The one-dimensional exponential model of [He–Li–H]²⁺

Four electrons on a continuous line repel by w(r) = exp(−r/3), in atomic units. Fixed nuclei of charges 2, 3 and 1 at x = −2.5, −0.5 and 2.5 attract each with v(x) = −2 exp(−|x + 2.5|/3) − 3 exp(−|x + 0.5|/3) − exp(−|x − 2.5|/3). E is the lowest singlet, and E′ the lowest triplet. Nuclear repulsion is not included.

Bounds, including those on v, orbital energies and Onsager's cost, are rounded outwards (lower ones down, upper ones up). Gaps and the percentage recovered come from the printed numbers.

Cutting the line at ±11 with Neumann conditions can only lower E, and v ≥ −0.220 outside. With one, two, three or four electrons out there, their repulsion dropped and the rest bounded as below, the energy is at least −8.710 − 0.220 = −8.930, −6.770 − 2 × 0.220 = −7.210, −3.751 − 3 × 0.220 = −4.411 or −4 × 0.220 = −0.880. So a lower bound for |x| < 11 holds on the whole line, up to −8.930.

At the nuclei, v(−2.5) = −2 − 3 exp(−2/3) − exp(−5/3) = −3.729, v(−0.5) = −2 exp(−2/3) − 3 − exp(−1) = −4.395 and v(2.5) = −2 exp(−5/3) − 3 exp(−1) − 1 = −2.481. Inside the cuts, orbitals 1 to 4 have energies of at least −3.751, −3.054, −2.469, −1.995. Dropping w gives E ≥ −2 × 3.751 − 2 × 3.054 = −13.610.

Onsager: w is positive definite, so the four electrons with countercharges 1.3, 1.7 and 0.6 at −2.5, −0.5 and 2.5 have energy ≥ 0, self-terms included. In place of their repulsion, v becomes −0.7 exp(−|x + 2.5|/3) − 1.3 exp(−|x + 0.5|/3) − 0.4 exp(−|x − 2.5|/3), at a cost of ½(4 + 1.3² + 1.7² + 0.6²)w(0) + 2.21w(2) + 1.02w(3) + 0.78w(5) ≤ 6.128. The new levels inside the cuts give E ≥ −2 × 1.436 − 2 × 1.017 − 6.128 = −11.034, recovering 74% of w's effect (about 3.50).

A preliminary trial state gives E ≤ −10.11. Bazley's inequality w ≥ P[P(w + c)⁻¹P]⁻¹P − c holds for any projection P and shift c > 0. If P keeps the orbital products with energy under the cutoff −10.11 + 6c, all others stay at or above −10.11, and a finite matrix gives the bound. Projected singly, the pairs in the orbitals (1,1,2,2), even or odd under exchange, would trade means for harmonic means:
pair | number | ⟨w⟩ | 1/⟨1/(w + 0.1)⟩ − 0.1
(1,1) even | 1 | 0.750 | 0.714
(1,2) odd | 3 | 0.633 − 0.093 ≈ 0.540 | 0.506
(1,2) even | 1 | 0.633 + 0.093 ≈ 0.726 | 0.683
(2,2) even | 1 | 0.613 | 0.529
First order is about −13.610 + 0.750 + 3 × 0.540 + 0.726 + 0.613 ≈ −9.901. The cutoff −9.51 keeps 95 singlets and gives −10.120. The best trial state's main configurations in the first eight orbitals have these uncertified weights.
orbitals | energy | in that matrix's lowest state | in the best trial state
(1,1,2,2) | −2 × 3.751 − 2 × 3.054 = −13.610 | 0.7489 | 0.7457
(1,1,2,4) | −2 × 3.751 − 3.054 − 1.995 = −12.551 | 0.1380 | 0.1394
(1,2,2,3) | −3.751 − 2 × 3.054 − 2.469 = −12.328 | 0.0521 | 0.0526
(1,1,2,3) | −2 × 3.751 − 3.054 − 2.469 = −13.025 | 0.0334 | 0.0340
(1,1,3,3) | −2 × 3.751 − 2 × 2.469 = −12.440 | 0.0183 | 0.0186
(1,1,4,4) | −2 × 3.751 − 2 × 1.995 = −11.492 | 0.0023 | 0.0023
(1,2,3,4) | −3.751 − 3.054 − 2.469 − 1.995 = −11.269 | 0.0016 | 0.0017
all others | – | 0.0054 | 0.0057

Rayleigh–Ritz with walls at ±11 gives upper bounds, and gaps are relative to w's effect, 3.50.
c | cutoff | Neumann states | lower | upper | gap | time
0.1 | −9.51 | 95 | −10.1200 | −10.1136 | 0.18% | 0.10 s
0.3 | −8.31 | 250 | −10.1171 | −10.1140 | 0.089% | 0.17 s
0.7 | −5.91 | 1204 | −10.1155 | −10.1143 | 0.034% | 1.2 s
With fewer states, Neumann cuts at ±4 give −10.239 inside but only −11.304 outside, and walls there give −9.973. Neumann cuts at ±6 give −10.118 inside and −9.872 outside, and walls there give −10.112. Altogether −10.1155 ≤ E ≤ −10.1143.

The same method encloses the other state.
state | bound without w (inside the cuts) | main orbitals and weight | lower | upper | minus E
lowest triplet | −13.025 | (1,1,2,3), 70% | −9.8901 | −9.8885 | [0.2242, 0.2270]

Moving the three nuclei gives:
spacings | nuclear repulsion | that plus E | E′ − E
1, 2 | 6w(1) + 3w(2) + 2w(3) = 6.5752 | [−4.7953, −4.7931] | [0.3553, 0.3595]
1.5, 2.5 | 6w(1.5) + 3w(2.5) + 2w(4) = 5.4702 | [−5.2706, −5.2687] | [0.2819, 0.2856]
2, 3 | 6w(2) + 3w(3) + 2w(5) = 4.56189 | [−5.5537, −5.5524] | [0.2242, 0.2270]
2.5, 3.5 | 6w(2.5) + 3w(3.5) + 2w(6) = 3.8125 | [−5.7192, −5.7164] | [0.1846, 0.1900]
3.5, 4.5 | 6w(3.5) + 3w(4.5) + 2w(8) = 2.6768 | [−5.8592, −5.8564] | [0.1440, 0.1491]
The total falls at each step outwards.